The three lowest P° levels of four bosons on a centre of charge 10, by Lehmann's method

Four identical spinless bosons of unit mass and charge −1 move around a fixed charge Z = 10. In the continuum and in atomic units, H = Σᵢ(pᵢ²/2 − 10/rᵢ) + Σᵢ<ⱼ 1/rᵢⱼ. The sector P° has L = 1 and odd parity, with multiplets at E₁ ≤ E₂ ≤ …. Enclose E₁, E₂ and E₃.

Bounds and ranges are rounded outwards (lower ends down, upper ends up), with c and η rounded up. Gaps and the last table's ranges come from the printed numbers.

For a large nuclear charge Z, first-order perturbation theory gives:
order as Z → ∞ | configuration | energy | at Z = 10
1 | 1s³2p | −(13/8)Z² + 2.6546Z | −135.95
2 | 1s³3p | −(14/9)Z² + 2.2151Z | −133.40
3 | 1s³4p | −(49/32)Z² + 2.0651Z | −132.47
4 | 1s³5p | −(38/25)Z² + 1.9963Z | −132.04

Lehmann's method needs a proved count of the P° levels below some ρ. Bazley's inequality 1/r₁₂ ≥ P(P r₁₂ P)⁻¹P gives solvable Hamiltonians below H, where P projects on pairs from a set of hydrogenic and compact Slater-type orbitals. All omitted orbitals of each l are lowered to the first of them (marked ≥) and feel no repulsion, so the lowest state that uses one is infinitely degenerate, and caps every bound.
orbitals | states | cap (core + omitted orbitals) | E₁ ≥ | E₂ ≥ | E₃ ≥ | E₄ ≥
no repulsion | – | – | −162.5 | −155.556 | −153.125 | −152
1s, 2p–5p | 44 | S + ≥6p at −137.584 | −142.696 | −139.065 | −137.795 | −137.584
1s, 2p–7p + 5 compact | 1632 | S + ≥8p at −133.490 | −138.990 | −135.514 | −134.288 | −133.718
1s, 2p–7p + 9 compact | 4902 | S + ≥8p at −133.239 | −138.621 | −135.222 | −134.019 | −133.458
1s, 2p–7p + 14 compact | 13184 | S + ≥8p at −133.137 | −138.458 | −135.095 | −133.905 | −133.350
1s, 2p–7p + 25 compact | 73776 | S + ≥8p at −133.043 | −138.306 | −134.975 | −133.796 | −133.247

From above, 500 Gaussians exp(−Σ aᵢⱼ rᵢ·rⱼ) times one component of a vector u, with u linear in the rᵢ, projected on P°, give E₁ ≤ −138.06143, E₂ ≤ −134.74282 and E₃ ≤ −133.5710. E₁ and E₂ are at least 3.0 apart; E₂ and E₃ are at least 0.94 apart; E₃ and E₄ are at least 0.32 apart. So exactly three levels lie below ρ = −133.247.

If (H − x)(H − ρ)/(H + c) is negative on a j-dimensional trial space, with H + c > 0, at least j levels lie between x and ρ. For normalized Ritz vectors ψᵢ with values Uᵢ, the inverse is needed only on Rᵢ = (H − Uᵢ)ψᵢ, and only from above (Goerisch). Split H into kinetic and potential energy, T + V. In this sector H ≥ −138.306, so a dilation gives 0.84T + V ≥ −138.306/0.84. Hence H + c ≥ 0.16(T + 40) for c = 171.1 ≥ 0.16 × 40 + 138.306/0.84. Heat kernels then give a matrix η ≥ ⟨Rᵢ,(T + 40)⁻¹Rⱼ⟩. As (ρ + c)/0.16 ≤ 237, level i loses about 237ηᵢᵢ/(ρ − Uᵢ) while that is well below the spacings. Otherwise a higher vector's loss can drag down the levels beneath it. The proved bounds solve the whole 3×3 problem, in ball arithmetic.
25 Gaussians (3.7 s):
  U₁ = −137.948, ‖R₁‖² = 1360, η₁₁ = 0.0889, proved E₁ ≥ −161.6
  U₂ = −134.625, ‖R₂‖² = 2190, η₂₂ = 0.102, proved E₂ ≥ −146.4
  U₃ = −133.459, ‖R₃‖² = 2190, η₃₃ = 0.0989, proved E₃ ≥ −141.88
70 Gaussians (15 s):
  U₁ = −138.052, ‖R₁‖² = 662, η₁₁ = 0.00880, proved E₁ ≥ −139.16
  U₂ = −134.732, ‖R₂‖² = 686, η₂₂ = 0.00816, proved E₂ ≥ −138.47
  U₃ = −133.560, ‖R₃‖² = 712, η₃₃ = 0.00867, proved E₃ ≥ −135.97
200 Gaussians (93 s):
  U₁ = −138.0609, ‖R₁‖² = 214, loss ≈ 237 × 5.55×10⁻⁴/4.81 = 0.027, proved E₁ ≥ −138.0883
  U₂ = −134.7423, ‖R₂‖² = 229, loss ≈ 237 × 5.52×10⁻⁴/1.50 = 0.087, proved E₂ ≥ −134.8316
  U₃ = −133.570, ‖R₃‖² = 230, loss ≈ 237 × 6.38×10⁻⁴/0.323 = 0.47, proved E₃ ≥ −134.029
500 Gaussians (560 s):
  U₁ = −138.06143, ‖R₁‖² = 67.4, loss ≈ 237 × 3.88×10⁻⁵/4.81 = 0.0019, proved E₁ ≥ −138.06334
  U₂ = −134.74282, ‖R₂‖² = 67.8, loss ≈ 237 × 3.58×10⁻⁵/1.50 = 0.0057, proved E₂ ≥ −134.74850
  U₃ = −133.5710, ‖R₃‖² = 66.8, loss ≈ 237 × 4.15×10⁻⁵/0.324 = 0.030, proved E₃ ≥ −133.6013

Lower bounds with 500 Gaussians, and gaps relative to binding energies of about 6.01, 2.69 and 1.52:
method | E₁ | E₂ | E₃
comparison Hamiltonian | −138.306 (4.1%) | −134.975 (8.6%) | −133.796 (15%)
Lehmann without the weight 1/(H + c) | −340 (3400%) | −180.1 (1700%) | −152.1 (1200%)
one vector, ρ = the next comparison level | −138.06426 (0.047%) | −134.75165 (0.33%) | −133.6013 (2.0%)
one vector, ρ = the bound just proved for the level above | −138.06409 (0.044%) | −134.75017 (0.27%) | −133.6013 (2.0%)
all three vectors together | −138.06334 (0.032%) | −134.74850 (0.21%) | −133.6013 (2.0%)
For E₁, moving ρ from −134.975 to −133.247 by including the higher vectors narrows the gap by a factor of 1.5.

The P° continuum starts at the lowest S level of three bosons, which a separate calculation puts in [−132.0533, −132.0532]. The best enclosures follow, with each binding energy also written as 24.5/ν². The last two columns are the trial states', and uncertified.
i | Eᵢ | Eᵢ − E₁ | binding | ν | ⟨Σrᵢ⟩ | repulsion
1 | [−138.06334, −138.06143] | 0 | [6.0081, 6.0102] | [2.01901, 2.01937] | 1.22 | 22.37
2 | [−134.74850, −134.74282] | [3.3129, 3.3206] | [2.6895, 2.6953] | [3.0149, 3.0182] | 2.29 | 19.48
3 | [−133.6013, −133.5710] | [4.460, 4.493] | [1.517, 1.549] | [3.977, 4.019] | 3.80 | 18.46